The best order of 9 unequal ions in a linear harmonic trap

9 classical particles move on the x axis: 3 of kind A (charge q = 1, trap energy 0.5x²), 5 of kind B (charge q = 3, trap energy 0.5x²) and 1 of kind C (charge q = 4, trap energy 0.5x²). A pair at distance r adds qq′/r. Find the order in the ground state, and enclose its energy E₀.

Bounds, including the cost of other orders, are rounded outwards (lower ones down, upper ones up), and the closest rival's energy down and its slack up. Percentages come from the printed bounds.

Clusters first. Write each trap energy as kx²/2. The k total 9, so Lagrange's identity bounds the trap energy below by Σ_pairs kk′r²/18, and each pair can be minimized alone.
pair | number | energy | best r | minimum
AA | 3 | (1/18)r² + 1/r | 2.08 | 0.7211
AB | 15 | (1/18)r² + 3/r | 3 | 1.5000
AC | 3 | (1/18)r² + 4/r | 3.302 | 1.8171
BB | 10 | (1/18)r² + 9/r | 4.327 | 3.1201
BC | 5 | (1/18)r² + 12/r | 4.762 | 3.7798
So E₀ ≥ 80.21. The sum of a triple's three such pair energies has the minimum (certified as below) AAA 2.4137 (×1), AAB 3.9749 (×15), AAC 4.6097 (×3), BAB 6.2833 (×30), BAC 7.2346 (×15), BBB 10.4436 (×10), BBC 11.7675 (×10). Each pair lies in 7 triples, and dividing the total by 7 gives E₀ ≥ 84.99. The 126 clusters of 4, divided by 21, give 90.70. The 126 clusters of 5, divided by 35, give 95.52.

In a fixed order each pair energy is convex in x′ − x, so it lies above its tangent at trial positions, a constant force qq′/r². The particles then decouple. With G the net force on one from the others, minimizing kx²/2 − Gx gives E ≥ E_trial − Σ (kx − G)²/(2k) for that whole order. Take BBBAAABBC at −4.8, −3.07, −1.6, −0.63, −0.03, 0.57, 1.53, 3.01, 5.02. For each later particle, a row gives the distance, the pair energy and the force on that particle.
B₁ | 1.73, 5.2023, 3.0071 | 3.2, 2.8125, 0.8789 | 4.17, 0.7194, 0.1725 | 4.77, 0.6289, 0.1319 | 5.37, 0.5587, 0.104 | 6.33, 1.4218, 0.2246 | 7.81, 1.1524, 0.1476 | 9.82, 1.222, 0.1244
B₂ | 1.47, 6.1224, 4.1649 | 2.44, 1.2295, 0.5039 | 3.04, 0.9868, 0.3246 | 3.64, 0.8242, 0.2264 | 4.6, 1.9565, 0.4253 | 6.08, 1.4803, 0.2435 | 8.09, 1.4833, 0.1834
B₃ | 0.97, 3.0928, 3.1884 | 1.57, 1.9108, 1.2171 | 2.17, 1.3825, 0.6371 | 3.13, 2.8754, 0.9187 | 4.61, 1.9523, 0.4235 | 6.62, 1.8127, 0.2738
A₄ | 0.6, 1.6667, 2.7778 | 1.2, 0.8333, 0.6944 | 2.16, 1.3889, 0.643 | 3.64, 0.8242, 0.2264 | 5.65, 0.708, 0.1253
A₅ | 0.6, 1.6667, 2.7778 | 1.56, 1.9231, 1.2327 | 3.04, 0.9868, 0.3246 | 5.05, 0.7921, 0.1568
A₆ | 0.96, 3.125, 3.2552 | 2.44, 1.2295, 0.5039 | 4.45, 0.8989, 0.202
B₇ | 1.48, 6.0811, 4.1088 | 3.49, 3.4384, 0.9852
B₈ | 2.01, 5.9701, 2.9702
particle | G | kx | slack
B₁ | −4.791 | −4.8 | 4.05×10⁻⁵
B₂ | −3.0649 | −3.07 | 1.30×10⁻⁵
B₃ | −1.6148 | −1.6 | 0.000110
A₄ | −0.6021 | −0.63 | 0.000389
A₅ | −0.0405 | −0.03 | 5.51×10⁻⁵
A₆ | 0.4786 | 0.57 | 0.00418
B₇ | 1.6055 | 1.53 | 0.00285
B₈ | 3.0081 | 3.01 | 1.81×10⁻⁶
C₉ | 5.0211 | 5.02 | 6.05×10⁻⁷
The rows' pair energies sum to 13.718 + 14.083 + 13.0265 + 5.4211 + 5.3687 + 5.2534 + 9.5195 + 5.9701, and the trap adds 36.1745. The minimum for BBBAAABBC is therefore in [108.5271, 108.5348].

trial for BBBAAABBC | lower | upper | gap/E₀
equal spacing 1.2 from −4.8, matched to the equilibrium | 23 | 119 | 88%
equilibrium rounded to 0.1 | 107.90 | 108.58 | 0.63%
equilibrium rounded to 0.01 | 108.5271 | 108.5348 | 0.0071%
equilibrium rounded to 0.001 | 108.53428 | 108.53439 | 0.00010%
Measured from the final upper bound, the cluster bounds leave 26%, 22%, 16% and 12%.

The closest rival, BBBAABABC, taken at −4.85, −3.13, −1.66, −0.69, −0.08, 0.83, 1.75, 2.9, 4.92, has the unbalanced forces −0.005, 0.048, −0.1, 0.042, 0.004, 0.034, 0.047, −0.071, 0.011, so it can't go below its energy less its slack, 109.359 − 0.012 = 109.347. Certifying all 252 orders (up to reflection) at their equilibria, in interval arithmetic, took 0.7 s. The table has the lowest 14 and the highest two.
rank | order | spacings | E, at least
1 | BBBAAABBC | 1.73, 1.47, 0.97, 0.60, 0.60, 0.97, 1.48, 2.01 | 108.53438
2 | BBBAABABC | 1.72, 1.46, 0.98, 0.61, 0.91, 0.92, 1.14, 2.02 | 109.359
3 | BBABAABBC | 1.74, 1.13, 0.92, 0.91, 0.61, 0.97, 1.47, 2.00 | 109.429
4 | BBBABAABC | 1.71, 1.46, 0.99, 0.91, 0.88, 0.63, 1.13, 2.03 | 109.76
5 | BBBBAAABC | 1.71, 1.45, 1.34, 0.89, 0.59, 0.62, 1.12, 2.04 | 109.80
6 | BBAABABBC | 1.75, 1.12, 0.63, 0.88, 0.91, 0.99, 1.47, 2.00 | 109.90
7 | BBAAABBBC | 1.76, 1.12, 0.62, 0.59, 0.89, 1.34, 1.46, 1.99 | 110.00
8 | BBABABABC | 1.74, 1.13, 0.91, 0.93, 0.93, 0.92, 1.14, 2.02 | 110.33
9 | BBBAAABCB | 1.73, 1.47, 0.97, 0.60, 0.60, 0.97, 1.65, 1.85 | 110.34
10 | BBABBAABC | 1.73, 1.13, 0.91, 1.28, 0.88, 0.63, 1.12, 2.03 | 110.88
11 | BBAABBABC | 1.75, 1.12, 0.63, 0.87, 1.28, 0.91, 1.14, 2.01 | 110.95
12 | BBBAABACB | 1.72, 1.46, 0.98, 0.61, 0.91, 0.93, 1.31, 1.87 | 111.12
13 | BBBAAACBB | 1.72, 1.47, 0.97, 0.60, 0.60, 1.10, 1.60, 1.72 | 111.20
14 | BBABAABCB | 1.74, 1.13, 0.91, 0.91, 0.61, 0.97, 1.65, 1.85 | 111.26
251 | AABBBCBBA | 0.69, 0.82, 1.25, 1.25, 1.40, 1.42, 1.35, 0.90 | 131.54
252 | AABBCBBBA | 0.68, 0.82, 1.25, 1.38, 1.39, 1.30, 1.35, 0.91 | 131.70
The first equilibrium's energy is at most 108.53439. So 108.53438 ≤ E₀ ≤ 108.53439, and the ground state is BBBAAABBC. Any inequivalent order costs at least 0.82 more, about 0.76% of E₀.